Barta's bound for the XXZ model on a 16-site fragment of the simple cubic lattice

For 16 spins 1/2, H = Σ (SᵢˣSⱼˣ + SᵢʸSⱼʸ + 0.5 SᵢᶻSⱼᶻ) over 20 bonds: the path 1–2–…–6, the path 11–12–…–16, 4–7, 5–8, 6–10, 7–8, 7–9, 7–11, 8–10, 9–10, 9–12, 10–13. Bound the lowest energy E with total Sᶻ = 0, and the step from E to the lowest energy with Sᶻ = 1.

Bounds are rounded outwards (lower ones down, upper ones up) unless marked “about”, and the stars' minima are rounded down. Errors and the step's range come from the printed bounds.

Rotating the sublattice {1,3,5,7,10,12,14,16} by π about z (Marshall) makes every exchange element −1/2, so E ≥ min Hψ/ψ for any ψ > 0 on the 12,870 configurations with 8 spins down. If a counts antiparallel bonds, ψ = 1 has Hψ/ψ = 2.5 − 0.75a. As a is at most 20 and averages 20×2×8×8/(16×15) = 32/3, −12.5 ≤ E ≤ −5.500.

Take ψ = tᵃ with t = 1.22. Exchanging an antiparallel bond's spins adds −½t^(the change in a) to the diagonal energy. The worst configuration at each a:
a | configurations | down spins of the worst | Hψ/ψ
20 | 2 | {2,4,6,8,9,11,13,15} | −2.5 − ½(2t⁻¹ + 2t⁻² + 4t⁻³ + 6t⁻⁴ + 6t⁻⁵) ≥ −7.558
19 | 4 | {1,4,6,8,9,11,13,15} | −2.25 − ½(t + 2t⁻¹ + t⁻² + 3t⁻³ + 6t⁻⁴ + 6t⁻⁵) ≥ −7.306
18 | 10 | {1,3,6,8,9,11,13,15} | −2 − ½(t + 3t⁻¹ + 4t⁻² + 4t⁻³ + 3t⁻⁴ + 3t⁻⁵) ≥ −7.517
17 | 44 | {1,3,5,8,9,11,13,15} | −1.75 − ½(t + 1 + 5t⁻¹ + 3t⁻² + 5t⁻³ + 2t⁻⁴) ≥ −7.746
16 | 128 | {1,3,6,7,8,12,13,15} | −1.5 − ½(2 + 10t⁻¹ + 4t⁻²) ≥ −7.943
15 | 288 | {1,3,6,7,8,11,13,15} | −1.25 − ½(t³ + 2t + 1 + 5t⁻¹ + 4t⁻² + 2t⁻³) ≥ −7.822
14 | 682 | {2,4,6,7,10,11,13,15} | −1 − ½(6t + 2 + 4t⁻¹ + 2t⁻²) ≥ −7.972
13 | 1292 | {1,3,7,8,10,11,13,15} | −0.75 − ½(t⁴ + t² + 4t + 1 + 4t⁻¹ + 2t⁻²) ≥ −7.854
12 | 1916 | {2,4,5,6,11,12,13,15} | −0.5 − ½(2t⁴ + 2t² + 2t + 4t⁻¹ + 2t⁻²) ≥ −7.735
11 | 2364 | {1,4,5,6,11,12,13,15} | −0.25 − ½(2t⁴ + 2t² + 4t + 2t⁻¹ + t⁻²) ≥ −7.550
10 | 2402 | {2,3,7,8,9,10,14,15} | −½(2t⁴ + 2t² + 6t) ≥ −7.364
9 | 1804 | {2,3,6,9,10,12,13,15} | 0.25 − ½(2t⁵ + 3t³ + 2t + t⁻¹ + t⁻²) ≥ −7.143
8 | 1094 | {1,4,5,7,8,11,14,15} | 0.5 − ½(2t⁵ + 4t³ + 2t) ≥ −7.055
7 | 560 | {2,3,6,9,10,12,13,14} | 0.75 − ½(2t⁵ + 3t³ + t² + t) ≥ −6.031
6 | 218 | {1,2,5,6,8,10,13,14} | 1 − ½(2t⁵ + 2t⁴ + 2t²) ≥ −5.407
5 | 44 | {1,4…10} | 1.25 − ½(t⁵ + 2t⁴ + t³ + t) ≥ −3.835
4 | 18 | {1,2,3,4,7,9,11,12} | 1.5 − ½(2t⁵ + 2t⁴) ≥ −3.419
So E ≥ −7.972. Raising t worsens the row a = 14, and lowering it a = 16. Numerically, those values of a hold 18% and 11% of the true state's weight.

For comparison, a star of d bonds with Sᶻ = m has its lowest level at −Δ/4 − ½√((d+1)²/4 + (Δ² − 1)m²) if |m| ≤ (d − 1)/2, where Δ = 0.5 is the zz coupling. Its polarized states, at Δd/4, lie higher. H is the sum of the stars of 2 and 3 bonds around {2,4,6,8,9,11,13,15}, with the minima −0.125 − ½√(1.5² − 0.75×0.5²) and −0.125 − 4/4, so E ≥ −4×0.844 − 4×1.125 = −7.876.

The eigenvector certifies −6.92061 ≤ E ≤ −6.92060. Barta's and Rayleigh's bounds, each optimized, with parameters counted after symmetry and errors relative to that upper end:
  tᵃ (1 parameter): −7.969 (15%) and −6.526 (5.7%)
  a factor per bond (10 parameters, 0.1 s): −7.561 (9.3%) and −6.754 (2.4%)
  + pairs at distance 2 (24 parameters, 0.4 s): −7.314 (5.7%) and −6.864 (0.82%)
  + all pairs (56 parameters, 1 s): −7.142 (3.2%) and −6.903 (0.25%)
Rayleigh's best t is about 1.317, and at its unrounded value Barta's bound is about −9.3.

With 7 spins down, such functions give [−6.969, −6.735]. So by them alone the step lies between −6.969 + 6.903 = −0.066 and −6.735 + 7.142 = 0.407, which doesn't even show its sign. That sector's eigenvector certifies [−6.74775, −6.74774], and the two eigenvectors narrow the difference to [0.17285, 0.17287].